Shifting the density of five strictly correlated dipoles on 9 sites of a triangular lattice

A finite lattice model has five dipoles, at most one per site. Along two unit vectors at 60°, the sites are A (0,0), B (0,1), C (3,0), D (4,0), E (5,0), F (2,1), G (3,1), H (2,2), J (3,2):

  A     C D E
   B   F G
        H J

The dipolar pair energy 216/r³ is rounded to w = 216, 42, 27, 12, 8, 5, 5, 3, 3, 2, 2 at squared distances r² = 1, 3, 4, 7, 9, 12, 13, 16, 19, 21, 25. For 0 ≤ x ≤ 1 the mean occupations are ρ = A x, B 0.3, C 0.5, D 0.6, E 0.7, F 0.5, G 0.6, H 1 − x, J 0.8. A plan is a mixture of configurations (lists of occupied sites) with these means, and V(x) is the least mean repulsion of any plan.

The pair energies are
    B  C   D   E   F   G   H   J
A 216  8   3   2  12   5   5   3
B     12   5   2  27   8  12   5
C        216  27 216 216  42  27
D            216  42 216  27  42
E                 12  42  12  27
F                    216 216  42
G                        216 216
H                            216

Lower bounds. For a potential u on the sites, let c be the least of repulsion minus summed u over the 126 configurations. Averaging over a plan gives V(x) ≥ c + Σ u_i ρ_i(x), a line of slope u_A − u_H. Each u below is optimal at the stated x, and a configuration that attains c is in brackets.
1. At x = 0, u = (0, 27, 471, 611, 245, 501, 830, 645, 479) has c = 958 − 2587 = −1629 (ADFGH) and Σuρ = 2558.4 − 645x, so V ≥ 929.4 − 645x.
2. At x = 1, u = (0, 9, 235, 389, 25, 83, 409, 46, 44) has c = 537 − 677 = −140 (ABCDJ) and Σuρ = 739.2 − 46x, so V ≥ 599.2 − 46x.
3. Lines 1 and 2 cross at x ≈ 0.55, where u = (0, 14, 309, 476, 255, 317, 651, 451, 444) has c = 589 − 1680 = −1091 (ACDHJ) and Σuρ = 1978.1 − 451x, so V ≥ 887.1 − 451x.
4. Lines 1 and 3 cross at x ≈ 0.22, where u = (0, 15, 320, 487, 260, 323, 679, 474, 467) has c = 589 − 1748 = −1159 (ACDHJ) and Σuρ = 2055.2 − 474x, so V ≥ 896.2 − 474x.
5. Lines 2 and 3 cross at x ≈ 0.71, where u = (0, 14, 228, 370, 18, 105, 414, 83, 76) has c = 397 − 565 = −168 (ABDFJ) and Σuρ = 797.5 − 83x, so V ≥ 629.5 − 83x.
6. Lines 1 and 4 cross at x ≈ 0.19, where u = (0, 22, 478, 635, 257, 491, 837, 635, 474) has c = 958 − 2598 = −1640 (ADFGH) and Σuρ = 2568.4 − 635x, so V ≥ 928.4 − 635x.
7. Lines 3 and 4 cross at x ≈ 0.40, where u = (0, 14, 317, 484, 259, 321, 677, 473, 466) has c = 589 − 1740 = −1151 (ACDHJ) and Σuρ = 2046.9 − 473x, so V ≥ 895.9 − 473x.
8. Lines 2 and 5 cross at x ≈ 0.82, where u = (0, 9, 223, 365, 13, 95, 409, 58, 56) has c = 750 − 878 = −128 (ABDFG) and Σuρ = 738 − 58x, so V ≥ 610 − 58x.
9. Lines 5 and 8 cross at x = 0.78, where u = (0, 9, 223, 365, 13, 95, 409, 73, 71) has c = 397 − 540 = −143 (ABDFJ) and Σuρ = 765 − 73x, so V ≥ 622 − 73x.

Upper bounds. At both ends, and wherever the highest line changes, a plan attains it:
x = 0: 0.4 CEGHJ + 0.3 DEFHJ + 0.2 BDFGH + 0.1 BCDHJ costs 0.4·1041 + 0.3·852 + 0.2·985 + 0.1·604 = 929.4.
Lines 1 and 6, x = 1/10 = 0.1: 0.3 CEGHJ + 0.3 DEFHJ + 0.1 ADFGH + 0.1 BCDHJ + 0.1 BCEGH + 0.1 BDFGJ costs 0.3·1041 + 0.3·852 + 0.1·958 + 0.1·604 + 0.1·589 + 0.1·819 = 864.9.
Lines 6 and 4, x = 32.2/161 = 0.2: 0.3 DEFHJ + 0.2 ADFGJ + 0.2 BCEGH + 0.2 CEGHJ + 0.1 BCDHJ costs 0.3·852 + 0.2·797 + 0.2·589 + 0.2·1041 + 0.1·604 = 801.4.
Lines 4 and 7, x = 0.3: 0.3 DEFHJ + 0.2 ADFGJ + 0.2 BCEGH + 0.1 ACDHJ + 0.1 BCEGJ + 0.1 CEGHJ costs 0.3·852 + 0.2·797 + 0.2·589 + 0.1·589 + 0.1·582 + 0.1·1041 = 754.
Lines 7 and 3, x = 8.8/22 = 0.4: 0.3 DEFHJ + 0.2 ADFGJ + 0.2 BCEGJ + 0.1 ACDHJ + 0.1 ACEGH + 0.1 BCEGH costs 0.3·852 + 0.2·797 + 0.2·582 + 0.1·589 + 0.1·575 + 0.1·589 = 706.7.
Lines 3 and 5, x = 257.6/368 = 0.7: 0.3 ADEFJ + 0.2 ADFGJ + 0.2 BCEGJ + 0.1 ACDHJ + 0.1 ACEGH + 0.1 BCEGH costs 0.3·401 + 0.2·797 + 0.2·582 + 0.1·589 + 0.1·575 + 0.1·589 = 571.4.
Lines 5 and 9, x = 7.5/10 = 0.75: 0.3 ADEFJ + 0.25 BCEGJ + 0.15 ACEGH + 0.15 ADFGJ + 0.05 ABDGH + 0.05 ACDFJ + 0.05 ACDHJ costs 0.3·401 + 0.25·582 + 0.15·575 + 0.15·797 + 0.05·713 + 0.05·611 + 0.05·589 = 567.25.
Lines 9 and 8, x = 12/15 = 0.8: 0.3 ADEFJ + 0.2 BCEGJ + 0.1 ABDGH + 0.1 ACDFJ + 0.1 ACEGH + 0.1 ACEGJ + 0.1 ADFGJ costs 0.3·401 + 0.2·582 + 0.1·713 + 0.1·611 + 0.1·575 + 0.1·573 + 0.1·797 = 563.6.
Lines 8 and 2, x = 10.8/12 = 0.9: 0.3 ACEGJ + 0.3 ADEFJ + 0.1 ABDFG + 0.1 ABDGH + 0.1 ACDFJ + 0.1 BCEGJ costs 0.3·573 + 0.3·401 + 0.1·750 + 0.1·713 + 0.1·611 + 0.1·582 = 557.8.
x = 1: 0.4 ACEGJ + 0.3 ADEFJ + 0.2 ABDFG + 0.1 ABCDJ costs 0.4·573 + 0.3·401 + 0.2·750 + 0.1·537 = 553.2.
Mixing neighbouring plans attains it in between, so V is exact throughout. Its greatest sag below its end-to-end chord is 94.66, and relative to that the largest gap was 68% with 2 lines, 4.3% with 3, 4.2% with 4, 1.0% with 5 to 7 and 0.32% with 8.

At a kink two potentials are optimal, so their difference stops a combination of counts n from fluctuating:
x | slope | in every optimal plan
0.1 | −645 → −635 | 34n(D) + 22n(E) + 17n(CG) + 10n(A) + 5n(BJ) = 61
0.2 | −635 → −474 | 161n(E) + 158n(A) + 151n(BJ) + 10n(D) − 3n(H) − 10n(F) = 309, and also n(ABEJ) = 2
0.3 | −474 → −473 | n(A) − n(FG) − 2n(CD) = −3
0.4 | −473 → −451 | 11n(AB) + 9n(EF) + 7n(CD) − 2n(G) = 25, and also n(GHJ) = 2
0.7 | −451 → −83 | 368n(AB) + 287n(C) + 262n(D) + 156n(F) + 131n(EG) = 917, and also n(AB) = 1
0.75 | −83 → −73 | n(A) − n(FH) = 0
0.8 | −73 → −58 | n(HJ) = 1
0.9 | −58 → −46 | 3n(D) + 2n(CE) + n(ABG) = 6, and also n(FGHJ) = 2
For any bias b between −451 and −83, V(x) − bx is least at x = 0.7.